The magnetization curve of the spin-½ Heisenberg J₂–J₃ chain

Each site n ∈ ℤ has a spin Sₙ of length ½ (ħ = 1), and

H = H₀ − h Sᶻ_total, with H₀ = Σₙ [Sₙ·Sₙ₊₂ − 0.5 Sₙ·Sₙ₊₃].

Bound M, the ground state's Sᶻ per site, for h ≥ 0.

Bounds on energies, M and h are rounded outwards (lower ones down, upper ones up). Widths come from the printed bounds.

Let e(h) be the ground-state energy per site. At h = 1.2, the translates of

K = 0.32 S₁·S₃ + 0.36 S₂·S₄ + 0.32 S₃·S₅ − 0.25 S₁·S₄ − 0.25 S₂·S₅ − 0.08 Sᶻ₁ − 0.32 Sᶻ₂ − 0.4 Sᶻ₃ − 0.32 Sᶻ₄ − 0.08 Sᶻ₅

add up to H. The lowest sectors of K begin at −0.658 for total Sᶻ = −½ (10 states), −0.657 for ½ (10), −0.653 for 3/2 (5) and −0.475 for 5/2 (1). So e(1.2) ≥ −0.658.

Below, L ≤ e comes in the same way from clusters of up to eleven spins, with optimized weights. These are separate certificates, which are not printed, and L(1.2) = −0.59 improves on the bound from K. A matrix-product state with ⟨H₀⟩ ≤ ε and magnetization m (both rounded safely) gives e ≤ U = ε − hm, rounded up. Reversing all spins shows that M ≥ 0 for h > 0. A ground state at h is a trial state at h′, so (h′ − h)M ≤ U(h) − L(h′), and the best h′ on each side gives the last column. A cluster certificate proves M = 0.5 for h > 1.720.

h | ε | m | U | L | proved M
0 | −0.4593 | 0 | −0.4593 | −0.483 | within ±0.087
0.2 | −0.4546 | 0.0407 | −0.4627 | −0.487 | 0 to 0.12
0.4 | −0.4462 | 0.069 | −0.4738 | −0.497 | 0 to 0.15
0.6 | −0.433 | 0.0956 | −0.4903 | −0.511 | 0.01 to 0.17
0.8 | −0.4139 | 0.1227 | −0.512 | −0.532 | 0.04 to 0.20
1 | −0.3871 | 0.1524 | −0.5395 | −0.558 | 0.07 to 0.23
1.2 | −0.3477 | 0.1882 | −0.5735 | −0.59 | 0.10 to 0.29
1.4 | −0.2793 | 0.2404 | −0.6158 | −0.63 | 0.14 to 0.36
1.6 | −0.0221 | 0.412 | −0.6813 | −0.6866 | 0.25 to 0.47
1.8 | 0.125 | 0.5 | −0.775 | −0.775 | 0.5

The trial magnetization rises at every step of this grid until it saturates.

At h = 0.8, the rows 0.2 and 1.2 give (−0.487 + 0.512)/0.6 ≤ M ≤ (−0.512 + 0.59)/0.4. That interval depends on the cluster as follows. The row S₁…S₅ beats the −0.658 of K on the same cluster, because K has simple weights in place of the optimal ones.

cluster | L(0.2) | L(1.2) | M(0.8) | width, as a part of saturation | time
S₁…S₄ | −0.787 | −0.787 | 0 to 0.5 | 100% | 0.04 s
S₁…S₅ | −0.548 | −0.657 | 0 to 0.37 | 74% | 0.08 s
S₁…S₆ | −0.533 | −0.652 | 0 to 0.35 | 70% | 0.1 s
S₁…S₇ | −0.517 | −0.612 | 0 to 0.25 | 50% | 0.1 s
S₁…S₈ | −0.511 | −0.604 | 0.001 to 0.23 | 46% | 0.7 s
S₁…S₉ | −0.496 | −0.599 | 0.02 to 0.22 | 40% | 1 s
S₁…S₁₀ | −0.492 | −0.593 | 0.03 to 0.21 | 36% | 2 s
up to 11 spins | −0.487 | −0.59 | 0.04 to 0.20 | 32% | 4 s

The rounded table can't prove an exactly flat plateau, but it limits how wide one can be. A state of magnetization M has ⟨H₀⟩ ≥ L + hM for every row of the first table. To be a ground state it must lie at or below every trial energy, which is possible only between the fields listed here for chosen values of M.

M | ⟨H₀⟩ ≥ | lowest h | highest h
0 | −0.483 | 0 | (−0.433 + 0.483)/0.0956 ≤ 0.53
1/6 | −0.39 | (−0.39 + 0.433)/(1/6 − 0.0956) ≥ 0.60 | (−0.0221 + 0.39)/(0.412 − 1/6) ≤ 1.50
1/4 | −0.28 | (−0.28 + 0.3871)/(0.25 − 0.1524) ≥ 1.09 | (−0.0221 + 0.28)/(0.412 − 0.25) ≤ 1.60